Ground-space overlaps and the gap of a 4-state chain with a matrix-product ground state

On an infinite chain with the states |0⟩, |1⟩, |2⟩, |3⟩, Ω has amplitudes ⋯A(s₁)A(s₂)⋯, where
A(0) = [[1,1], [−1,−1]]
A(1) = [[1,1], [0,−1]]
A(2) = [[2,2], [−1,1]]
A(3) = [[1,−1], [0,2]]
In H = Σhᵢ, each h projects 2 adjacent sites on the kernel of their density matrix in Ω. Bound the bulk gap Δ.

All bounds are rounded outwards (lower ones down, upper ones up). Percentages come from the printed bounds.

The entries of A(s₁)A(s₂) give the 2-site states that occur in Ω:
(1,1): |01⟩ + |02⟩ + |03⟩ + |11⟩ + |12⟩ + |13⟩ + 2|21⟩ + 2|22⟩ + 2|23⟩ + 2|30⟩ + |31⟩ + 3|32⟩ + |33⟩
(1,2): 3|02⟩ + |03⟩ + 3|12⟩ + |13⟩ + 6|22⟩ + 2|23⟩ + 2|30⟩ + 2|31⟩ + |32⟩ − 3|33⟩
(2,1): −|01⟩ − |02⟩ − |03⟩ + |10⟩ + |12⟩ − 2|20⟩ − |21⟩ − 3|22⟩ − |23⟩ − 2|30⟩ − 2|32⟩
(2,2): −3|02⟩ − |03⟩ + |10⟩ + |11⟩ − |12⟩ − 2|13⟩ − 2|20⟩ − 2|21⟩ − |22⟩ + 3|23⟩ − 2|30⟩ − 2|31⟩ + 2|32⟩ + 4|33⟩
They span 4 of 16 dimensions. Products of length 1 span all 2×2 matrices and 2 sites have exactly 4 zero-energy states. So on any longer stretch those differ only by their end indices, and Ω is the infinite chain's only one.

Lower bounds. Let εₘ be the least nonzero level of m consecutive terms with open ends. Terms more than 1 apart commute, so their products are ≥ 0, and ‖h‖ ≤ 1. Squaring the block and adding its translates, as Knabe did, then gives Δ ≥ (mεₘ − 1)/(m − 1), which no length below makes positive. A semidefinite program also finds a γ for which H² − γH splits into positive m-term pieces and positive distant products, so Δ ≥ γ.
m | largest matrix | εₘ ≥ | unknowns in the program | γ | seconds
2 | 63 | 0.2935 | 67 | fails (≈ −0.021) | 0.05
3 | 255 | 0.1833 | 1771 | 0.0742 | 4
4 | 1023 | 0.1397 | – | not run | 1

The transfer map E(X) = ΣA(s)XA(s)ᵀ is [[7,5,5,7], [−3,2,−3,−2], [−3,−3,2,−2], [2,0,0,7]] on X₁₁,X₁₂,X₂₁,X₂₂. From (x − 5)(x − 9)(x² − 4x + 15) = 0 its top eigenvalue is λ = 9, with left eigenvector L = [[2,1], [1,5]] and right R = [[2,−1], [−1,2]]. The next in modulus is 5, so the correlation length is 1.70.

Inner products of n-site ground states are entries of Eⁿ:
E²: [[33,30,30,78], [−22,−2,−27,−33], [−22,−27,−2,−33], [28,10,10,63]]
E³: [[207,135,135,657], [−133,−33,−158,−327], [−133,−158,−33,−327], [262,130,130,597]]
E⁴: [[1953,900,900,5508], [−1012,−257,−882,−2838], [−1012,−882,−257,−2838], [2248,1180,1180,5493]]
E⁵: [[19287,8865,8865,48627], [−9343,−2928,−6053,−24672], [−9343,−6053,−2928,−24672], [19642,10060,10060,49467]]
They fix δ = ‖G_XY G_YZ − G_XYZ‖, where G projects on the zero-energy states of adjacent stretches X, Y, Z. Following Fannes, Nachtergaele and Werner, cover the chain by blocks XY of m terms, s = |X| = |Z| sites apart. Each is at least εₘ(1 − G), and those projectors add up to an operator with gap at least 1 − 2δ. Averaging over the s placements gives Δ ≥ (s/m)εₘ(1 − 2δ):
2+1+2 sites: δ ≤ 0.763, no bound
2+2+2 sites: δ ≤ 0.457, Δ ≥ (2/3)·0.1833·0.086 ≥ 0.0105
3+2+3 sites: δ ≤ 0.46, Δ ≥ (3/4)·0.1397·0.08 ≥ 0.00838
Nachtergaele's martingale method instead sorts an excitation by the leftmost site Z at which it leaves the ground space. If YZ has n sites and m terms, X is infinite and δ√n < 1, then Δ ≥ εₘ(1 − δ√n)²/m:
∞+2+1 sites: δ ≤ 0.426, δ√3 ≤ 0.738, Δ ≥ 0.2935·0.262²/2 ≥ 0.0100
∞+3+1 sites: δ ≤ 0.213, δ√4 ≤ 0.426, Δ ≥ 0.1833·0.574²/3 ≥ 0.0201
∞+4+1 sites: δ ≤ 0.112, δ√5 ≤ 0.251, Δ ≥ 0.1397·0.749²/4 ≥ 0.0195

One site has density matrix [[10,6,4,−8], [6,12,−9,−15], [4,−9,46,28], [−8,−15,28,40]]/108. A single mode Σₓe^(ikx)(Oₓ − ⟨O⟩)Ω is orthogonal to Ω, so Δ is at most its energy f/S, where f and S are the Fourier sums over all x of ⟨O₀†HOₓ⟩ and of the connected Cₓ = ⟨O₀†Oₓ⟩. Cₓ and S come from unrounded values. The 9 best distinct bounds from the |s⟩⟨t|, with k the best multiple of π/2 or π/3 for each O:
O | ⟨O⟩ | C₀, C₁, C₂ | f | k | S | Δ ≤
|1⟩⟨0| | 1/18 | 29/324, −7/972, −5/2916 | 0.1165 − 0.03924 cos k | 0 | 23/324 | 1.09
|2⟩⟨0| | 1/27 | 133/1458, 23/729, 5/729 | 0.0641 − 0.00370 cos k | 0 | 265/1458 | 0.333
|2⟩⟨1| | −1/12 | 5/48, 5/3888, −0.0107 | 0.07725 − 0.02767 cos k | π/3 | 0.1277 | 0.497
|2⟩⟨2| | 23/54 | 713/2916, −7/2916, 65/8748 | 0.307 − 0.0527 cos k | 0 | 761/2916 | 0.975
|2⟩⟨3| | 7/27 | 221/729, 47/729, 70/2187 | 0.2468 − 0.05554 cos k | 0 | 0.5943 | 0.322
|3⟩⟨0| | −2/27 | 127/1458, 11/729, 25/2187 | 0.0939 − 0.0161 cos k | 0 | 455/2916 | 0.499
|3⟩⟨1| | −5/36 | 119/1296, 77/3888, 0.00917 | 0.1135 + 0.003126 cos k | 0 | 943/6480 | 0.802
|3⟩⟨2| | 7/27 | 523/1458, 47/729, 70/2187 | 0.469 − 0.0357 cos k | 0 | 0.650 | 0.667
|3⟩⟨3| | 10/27 | 170/729, 17/729, 25/2187 | 0.345 − 0.0206 cos k | 0 | 218/729 | 1.09
Optimizing a plane wave of one tensor that replaces the A's on 1, 2, 3, 4 sites (12, 48, 192, 768 parameters, 3 s) gives Δ ≤ 0.0881, 0.0852, 0.0849, 0.0849 at k = 0.

So 0.0742 ≤ Δ ≤ 0.0849, a width of 13% of the upper bound. Overlapping blocks reach 12% of the upper bound, and the martingale method 24%.